Delsarte–Yudin bounds for 8 particles on the sphere S² with the Hertzian repulsion max(0, 1 − r/1.4)^(5/2)

N = 8 classical particles lie on the unit sphere in ℝ³, and r is the chord between two. The energy E sums max(0, 1 − r/1.4)^(5/2) over all 28 pairs, and E₀ is its minimum. Particles may coincide.

Bounds are rounded outwards (lower ones down, upper ones up) after allowing for numerical error, which can move even a round value. Gaps and the slack on the trial come from the printed bounds.

Write max(0, 1 − r/1.4)^(5/2) as f(t), with t = x·y = 1 − r²/2. The zonal polynomials of S² are P₁ = t, P₂ = (3t² − 1)/2, P₃ = (5t³ − 3t)/2, P₄ = (35t⁴ − 30t² + 3)/8, P₅ = (63t⁵ − 70t³ + 15t)/8, … By the addition theorem, each structure factor S_k = 1 + (1/4) Σ_pairs P_k(t) is a sum of squares. For h = Σ c_k P_k,
E = 32 c₀ − 4 h(1) + Σ_pairs (f − h) + 4 Σ_(k≥1) c_k S_k,
so E₀ ≥ 32 c₀ − 4 h(1) if h ≤ f and c₁, c₂, … ≥ 0. Numerically f = 0.0622 + 0.156 P₁ + 0.181 P₂ + 0.148 P₃ + 0.0967 P₄ + 0.0588 P₅ + 0.0407 P₆ + 0.0324 P₇ + 0.0257 P₈ + … No coefficient with 1 ≤ k ≤ 20 is below −10⁻⁵.

Linear programs find h, and interval arithmetic proves h ≤ f. The dual optimum (uncertified) gives a particle w partners at each contact point t, and its first negative S_k shows the least degree worth trying next. Up to degree 1 nothing beats h = 0 noticeably.
degree | t (w) with w ≥ 0.01 | f(t) | lower bound | next S_k ≤ −0.002 (k ≤ 30) | seconds
2 | −1 (1.6), 0.111 (5.4) | 0, 0.0005 | 0.0106 | S₃ = −1.5 | 0.1
3 | −0.729 (2.7), 0.229 (4.3) | 0, 0.004 | 0.0733 | S₇ = −0.38 | 0.05
7 | −0.756 (2.4), −0.368 (0.48), 0.239 (4.1) | 0, 0, 0.005 | 0.0801 | S₁₂ = −0.12 | 0.09
12 | −0.76 (2.3), −0.402 (0.55), 0.239 (4.1) | 0, 0, 0.005 | 0.0802 | S₁₇ = −0.097 | 0.06
17 | −0.762 (2.3), −0.569 (0.13), −0.381 (0.48), 0.239 (4.1) | 0, 0, 0, 0.005 | 0.0803 | – | 0.1

The best of 300 descents has, numerically, the point group D4d and the same distances around every particle. Its pairs lie at t = −0.791 (×8), −0.426 (×4), 0.217 (×8), 0.287 (×8), where f = 0, 0, 0.003676, 0.008292 (at the unrounded t). Its S_k start 0, 0.039, 0, 0.93, 2.9, 0.68, 0.29, 0.22. Its verified energy gives 0.0803 ≤ E₀ ≤ 0.0958. Relative to the upper bound, the gap is 89% at degree 2, 23% at 3, 16% at 7, 16% at 12 and 16% at 17.

A short certificate is exactly
h = 0.02107 + 0.0516 P₁ + 0.0455 P₂ + 0.0257 P₃ + 0.0048 P₇,
with h ≤ f proved on 23 subintervals. It has h(1) = 0.14867 against f(1) = 1, so E₀ ≥ 0.0795. Its slack on the trial is 0.0163. From unrounded values, the S_k supply 77.4% of that, including S₂ (43.4%) and S₇ (34.0%). The table shares out the rest, assigning the trial's pairs to the nearest local minimum of f − h.
t | P₁, P₂, P₃, P₇ | f | h | pairs | share of slack
−0.754 | −0.754, 0.353, 0.059, 0.051 | 0 | −0.00002 | 8 | 5.9%
−0.368 | −0.368, −0.297, 0.427, 0.092 | 0 | −2×10⁻⁶ | 4 | 1.6%
0.238 | 0.238, −0.415, −0.323, −0.287 | 0.00480 | 0.00478 | 16 | 15.1%

The same h gives E₀ ≥ 0.010535N² − 0.074335N for every N.
N | lower | upper
6 | −0.0668 | 0.0001
7 | −0.0042 | 0.0376
8 | 0.0795 | 0.0958
9 | 0.1843 | 0.2164
10 | 0.3101 | 0.4035
A negative bound says less than E₀ ≥ 0, which holds as f ≥ 0.